An electron in a spherical cavity with a metal wall: local-energy bounds

In effective atomic units, H = −½∇² − 1/(4 − r²) acts in the 3D continuum region r < 2, with ψ = 0 at r = 2. The potential is the attraction to the electron's image in the grounded wall. Bound E, the second level with ℓ = 0, from both sides. Levels are counted within that sector.

Bounds are rounded outwards (lower ones down, upper ones up). Gaps come from the printed numbers.

Put r = 2x and write the radial function as f(x). On 0 < x < 1,
  Hf = [−(x − x³)f″ − (2 − 2x²)f′ − 2x f]/(8x − 8x³).
The boundary condition is f(1) = 0. Any such f with one simple node and a bounded local energy e = Hf/f is the second eigenfunction of H − e, with eigenvalue 0, so E lies between the extremes of e. The node is put at x = 1/2. For e to stay finite, f needs f′(0) = 0, f″(1) = −f′(1) and f″(1/2) = −4f′(1/2).

The simplest choice is f = 17 − 173x² + 268x³ − 120x⁴ + 8x⁵ = (1 − x)(1 − 2x)(17 + 51x − 54x² + 4x³). Then e = (251 + 200x − 28x²)/(34 + 136x − 6x² − 100x³ + 8x⁴), which is least near x = 0.55 and greatest at x = 0, so 3.87 ≤ E ≤ 251/34.

Degree 6 allows:
  f = (1 − x)(1 − 2x)(17 + 51x − 2x² − 100x³ + 52x⁴) = 17 − 121x² + 8x³ + 348x⁴ − 356x⁵ + 104x⁶,
  f′ = −242x + 24x² + 1392x³ − 1780x⁴ + 624x⁵,
  f″ = −242 + 48x + 4176x² − 7120x³ + 3120x⁴,
  (8x − 8x³)·Hf = 692x − 96x² − 7444x³ + 10760x⁴ + 1896x⁵ − 9968x⁶ + 4160x⁷,
  e = (173 + 668x − 54x² − 520x³)/(34 + 136x + 98x² − 204x³ − 96x⁴ + 104x⁵).
Expand both polynomials in x^j(1 − x)^(5 − j):
j | numerator | denominator | ratio
0 | 173 | 34 | 5.09
1 | 1533 | 306 | 5.01
2 | 4348 | 982 | 4.43
3 | 5056 | 1246 | 4.06
4 | 2335 | 504 | 4.63
5 | 267 | 72 | 3.71
The denominators are positive, so f has no other zero and e is a weighted mean of the ratios. Rows 5 and 0, rounded outwards, prove 3.70 ≤ E ≤ 5.09.

The next level in the sector is Δ ≈ 6.12 higher. Polynomials that share a numerical solution's node, near x = 0.5109, are fitted to flatten e about its energy. Checked exactly, they give:
degree | lower | upper | gap/Δ | seconds
7 | 4.35 | 4.53 | 0.029 | 0.01
9 | 4.4519 | 4.4591 | 0.0012 | 0.02
11 | 4.45578 | 4.45592 | 2.3e-5 | 0.03
13 | 4.4558542 | 4.4558562 | 3.3e-7 | 0.05

At E ≈ 4.456 the eigenfunction's series begins 1 − 6.27x² + 11.7x⁴, and f/17 begins 1 − 7.12x² + 0.471x³ + 20.5x⁴ − 20.9x⁵. The printed f of degree 6 has ⟨r⟩ ≈ 1.005, against 0.9983 for the eigenfunction (both uncertified). Its bounds are 0.23 Δ apart, while its mean energy is only 8.2e-5 Δ below E (from unrounded values). With the node held at 1/2, the fit of degree 13 gives only 4.17 ≤ E ≤ 4.74, a gap of 0.093 Δ.

Local-energy bounds on the lowest level at four values of ℓ:
ℓ | lower | upper
0 | 0.8379 | 0.8380
1 | 2.0576 | 2.0577
2 | 3.6242 | 3.6243
3 | 5.5199 | 5.5200
So E lies above the lowest levels of ℓ = 0, 1 and 2, and below every level of ℓ = 3.